H in a harmonic wire, m = 1: a two-sided bound from Temple's inequality, and the terms that raise the lower bound

An electron moves at distance r from a charge 1 fixed at the origin, and at distance ρ from the z axis. A harmonic trap centred on the origin has frequency 0 along z and 0.08 across. E is the lowest level with angular momentum 1 about the z axis. In atomic units
  H = −∇²/2 + V, with V = 2ρ²/625 − 1/r.
The task is to bound E from both sides, without a basis set. Proved bounds are rounded outwards at each step, starting from unrounded values. The window and the final percentages come from the printed energies, and a number after “at most” is rounded up.

The configurations are 0 ≤ ρ ≤ r. The lowest state is unique and has no nodes beyond those that its symmetry forces, so it is χ times a function of r and ρ, where χ = x + iy. As ∇²χ = 0, ∇²(χf) = χΔf, where Δf = ∇²f + 2∇χ·∇f/χ. Then
  |∇r|² = 1, |∇ρ|² = 1, ∇r·∇ρ = ρ/r, Δr = 4/r, Δρ = 3/ρ.

Let E₁ be the next level among states of this form, or the start of their continuum if there is none. On these states (H − E)(H − E₁) ≥ 0, as no level lies between. For a trial state with mean ⟨H⟩ < E₁ and variance σ² = ⟨H²⟩ − ⟨H⟩², that gives
  ⟨H⟩ − σ²/(E₁ − ⟨H⟩) ≤ E ≤ ⟨H⟩ (Temple's inequality).
E₁ may be replaced by a proved lower bound that is still above ⟨H⟩, but not by a variational estimate, which is too high. So first bound E₁ from below.

Share the kinetic energy between K = −κ∇²/2 − 1/r and L = −η²∇²/2 + 2ρ²/625, with κ + η² = 1.
Take K first. This is hydrogen-like, with levels −1/(2κn²), and among all states with this symmetry there is one with n = 2 below those with n = 3. So its two lowest levels are at least K₀ = −1/(8κ) and K₁ = −1/(18κ).
Now take L. This is an oscillator with frequencies 0.08η across the axis and 0 along it. Motion along the axis is free, so the spectrum is continuous from its lowest point. So its two lowest levels are at least L₀ = 0.16η and L₁ = 0.16η.
By Weyl's inequality, E₁ is at least K₁ + L₀ and at least K₀ + L₁. Scan η from 0 to 0.95 in steps of 0.05. Some of the results, including the best, are:
  η | K₁ + L₀ | K₀ + L₁
  0 | −0.056 | −0.125
  0.3 | −0.014 | −0.090
  0.6 | 0.009 | −0.100
  0.9 | −0.149 | −0.514
The best is η = 0.6, which proves E₁ ≥ 0.009.

So use E₁ ≥ 0.009. Now take ψ = χP exp(−S). For any function g,
  H(χg exp(−S)) = χ(Wg + ∇S·∇g − Δg/2) exp(−S), with W = V + ΔS/2 − |∇S|²/2.
The variance is the mean square of Hψ/ψ − ⟨H⟩, the deviation of the local energy. Each round shows how much of it lies in a few regions, but chooses its term by scanning a fixed list of 15 terms for P and 3 for S. A constant in a denominator is tried at two values, and the better is used. Terms are ranked by the lower bound that they give. The best term, one of the next four, the one with the lowest ⟨H⟩ and a few drawn at random are shortlisted and optimized more thoroughly, and the best of them is kept. A large variational calculation, which is no part of the proof, is done first to set the regions and the constants, to measure gains and to judge when to stop.
The tables below are only computed. Those of the shortlists use unrounded values, and leave out near-ties with the best. For each state that is kept, P is optimized again after S is rounded, and ⟨H⟩ and σ² are enclosed by quadrature with rigorous error bounds.

Start with S = 0.6r and P = 1. The local energy is
  W = 0.2/r − 0.18 + 0.0032ρ²,
so its mean and variance follow from those of its terms, which are shown rounded:
  term | mean | covariances with the terms so far
  1/r | 0.30000 | 0.03000
  ρ² | 16.667 | −1.667, 277.8
Then ⟨H⟩ ≈ −0.06667 and σ² ≤ 0.00192. Temple's correction is at most 0.00192/0.0756 ≤ 0.0254, which proves −0.0921 ≤ E ≤ −0.0666.

Round 1. Of four regions, which may overlap, those with the most variance are:
  region | probability | share of σ² | mean deviation there
  r > 6 | 16% | 65% | 0.058
  ρ < 1.5 | 7% | 17% | 0.030
  ρ > 5 | 20% | 65% | 0.053
With S = αr, some shortlisted terms for P have these values of ∇S·∇g − Δg/2:
  g = ρ²/(10 + r): −4/(10 + r) + 2αρ²/(r(10 + r)) + 4ρ²/(r(10 + r)²) − αρ²/(10 + r)² − ρ²/(10 + r)³
  g = rρ⁴: −12rρ² − 6ρ⁴/r + 5αρ⁴
With all the parameters optimized again for each shortlisted term:
  term | its coefficient | ⟨H⟩ | σ² | lower bound
  ρ²/(10 + r) in P | −0.15 | −0.071210 | 4.63×10⁻⁴ | −0.07698
  ρ² in S | 0.019 | −0.071903 | 1.25×10⁻⁴ | −0.07345
  rρ⁴ in P | −0.0000018 | −0.068216 | 0.00151 | −0.0878
Keep ρ² in S. Rounded, S = 0.496r + 0.019ρ² and P = 1.
Then ⟨H⟩ ≈ −0.071869 and σ² ≤ 1.29×10⁻⁴. Temple's correction is at most 1.29×10⁻⁴/0.0808 ≤ 0.00160, which proves −0.07347 ≤ E ≤ −0.07186.

Round 2. Of four regions, which may overlap, those with the most variance are:
  region | probability | share of σ² | mean deviation there
  r > 6 | 12% | 53% | 0.019
  ρ < 1.5 | 8% | 6% | 0.007
  ρ > 5 | 14% | 43% | 0.010
With S = αr + βρ², some shortlisted terms for P have these values of ∇S·∇g − Δg/2:
  g = r³: −9r + 3αr² + 6βrρ²
  g = rρ⁴: −12rρ² − 6ρ⁴/r + 5αρ⁴ + 8βrρ⁴ + 2βρ⁶/r
  g = ρ²/(30 + r²): −4/(30 + r²) + 2αρ²/(r(30 + r²)) + 4βρ²/(30 + r²) + 9ρ²/(30 + r²)² − 2αrρ²/(30 + r²)² − 4βρ⁴/(30 + r²)² − 4r²ρ²/(30 + r²)³
  g = r²: −5 + 2αr + 4βρ²
With all the parameters optimized again for each shortlisted term:
  term | its coefficient | ⟨H⟩ | σ² | lower bound
  r³ in P | −0.00043 | −0.0723391 | 3.93×10⁻⁵ | −0.072822
  rρ⁴ in P | −0.0000032 | −0.0720410 | 9.09×10⁻⁵ | −0.073163
  ρ²/(30 + r²) in P | 0.47 | −0.0723716 | 1.76×10⁻⁵ | −0.072588
  r² in P | −0.0056 | −0.0723905 | 2.56×10⁻⁵ | −0.072705
  r² in S | 0.0096 | −0.0723891 | 2.73×10⁻⁵ | −0.072725
Keep ρ²/(30 + r²) in P, although r² in P gives a lower ⟨H⟩. Rounded, S = 0.516r + 0.023ρ² and P = 1 + 0.47ρ²/(30 + r²).
Then ⟨H⟩ ≈ −0.0723690 and σ² ≤ 1.79×10⁻⁵. Temple's correction is at most 1.79×10⁻⁵/0.0813 ≤ 2.21×10⁻⁴, which proves −0.072591 ≤ E ≤ −0.072369.

Round 3. Of four regions, which may overlap, those with the most variance are:
  region | probability | share of σ² | mean deviation there
  r > 6 | 10% | 58% | 0.005
  ρ < 1.5 | 8% | 16% | −0.0018
  ρ > 5 | 13% | 40% | 0.0003
With S = αr + βρ², some shortlisted terms for P have these values of ∇S·∇g − Δg/2:
  g = ρ²: −4 + 2αρ²/r + 4βρ²
  g = 1/(10 + r): 2/(r(10 + r)²) − α/(10 + r)² − 2βρ²/(r(10 + r)²) − 1/(10 + r)³
With all the parameters optimized again for each shortlisted term:
  term | its coefficient | ⟨H⟩ | σ² | lower bound
  r² in S | 0.0048 | −0.07244712 | 2.78×10⁻⁶ | −0.0724812
  ρ² in P | −0.0065 | −0.07238878 | 1.35×10⁻⁵ | −0.072555
  r² in P | −0.0045 | −0.07244654 | 1.97×10⁻⁶ | −0.0724707
  1/(10 + r) in P | −3.2 | −0.07241918 | 9.21×10⁻⁶ | −0.0725323
  r³ in P | −0.00032 | −0.07244004 | 5.19×10⁻⁶ | −0.0725038
Keep r² in P, although r² in S gives a lower ⟨H⟩. Rounded, S = 0.502r + 0.0195ρ² and P = 1 + 0.34ρ²/(30 + r²) − 0.0044r².
Then ⟨H⟩ ≈ −0.07244697 and σ² ≤ 1.94×10⁻⁶. Temple's correction is at most 1.94×10⁻⁶/0.0814 ≤ 2.39×10⁻⁵, which proves −0.0724709 ≤ E ≤ −0.0724469.

Round 4. Of four regions, which may overlap, those with the most variance are:
  region | probability | share of σ² | mean deviation there
  r < 2 | 10% | 6% | −0.0006
  r > 6 | 9% | 69% | −0.0002
  ρ > 5 | 12% | 51% | −0.0004
With S = αr + βρ², some shortlisted terms for P have these values of ∇S·∇g − Δg/2:
  g = 1/(10 + r²): 5/(10 + r²)² − 2αr/(10 + r²)² − 4βρ²/(10 + r²)² − 4r²/(10 + r²)³
  g = rρ²: −4r − 4ρ²/r + 3αρ² + 4βrρ² + 2βρ⁴/r
  g = ρ⁴: −12ρ² + 4αρ⁴/r + 8βρ⁴
With all the parameters optimized again for each shortlisted term:
  term | its coefficient | ⟨H⟩ | σ² | lower bound
  1/(10 + r²) in P | 0.37 | −0.07244796 | 1.55×10⁻⁶ | −0.0724670
  r² in S | 0.011 | −0.07244815 | 1.77×10⁻⁶ | −0.0724699
  rρ² in P | −0.00010 | −0.07244956 | 1.32×10⁻⁶ | −0.0724657
  ρ⁴ in P | −0.0000063 | −0.07244894 | 1.45×10⁻⁶ | −0.0724667
  ρ²/(r(2 + r)) in P | 0.0020 | −0.07244654 | 1.95×10⁻⁶ | −0.0724704
Keep rρ² in P. Rounded, S = 0.503r + 0.0187ρ² and P = 1 + 0.31ρ²/(30 + r²) − 0.004r² − 0.0001rρ².
Then ⟨H⟩ ≈ −0.07244928 and σ² ≤ 1.36×10⁻⁶. Temple's correction is at most 1.36×10⁻⁶/0.0814 ≤ 1.68×10⁻⁵, which proves −0.0724661 ≤ E ≤ −0.0724492.

Round 5. Of four regions, which may overlap, those with the most variance are:
  region | probability | share of σ² | mean deviation there
  r < 2 | 10% | 13% | −0.0005
  r > 6 | 9% | 60% | 0.0001
  ρ > 5 | 12% | 50% | −0.0004
With S = αr + βρ², some shortlisted terms for P have these values of ∇S·∇g − Δg/2:
  g = ρ⁴/r: −12ρ²/r + 5ρ⁴/r³ + 3αρ⁴/r² + 8βρ⁴/r − 2βρ⁶/r³
With all the parameters optimized again for each shortlisted term:
  term | its coefficient | ⟨H⟩ | σ² | lower bound
  ρ⁴ in P | no gain (meaning under about 1% of what is left to gain)
  ρ⁴/r in P | 0.000056 | −0.07244986 | 1.25×10⁻⁶ | −0.0724652
  r³ in P | 0.00021 | −0.07245223 | 6.12×10⁻⁷ | −0.0724597
  r² in S | 0.0067 | −0.07245252 | 3.44×10⁻⁷ | −0.0724567
Keep r² in S. Rounded, S = 0.501r + 0.014ρ² + 0.007r² and P = 1 + 0.18ρ²/(30 + r²) + 0.0024r² − 0.00048rρ².
Then ⟨H⟩ ≈ −0.072452474 and σ² ≤ 3.54×10⁻⁷. Temple's correction is at most 3.54×10⁻⁷/0.0814 ≤ 4.35×10⁻⁶, which proves −0.07245683 ≤ E ≤ −0.07245247.
Only five rounds were planned, so stop here.

The window is 4.4×10⁻⁶ wide, at most 1.9×10⁻⁵ of the binding energy below the continuum for this symmetry at 0.16. The large variational calculation gives E ≈ −0.07245330 and E₁ ≤ 0.075 (computed). So 81% of the window lies below E, and a better bound on E₁ could cut Temple's correction by at most 45%.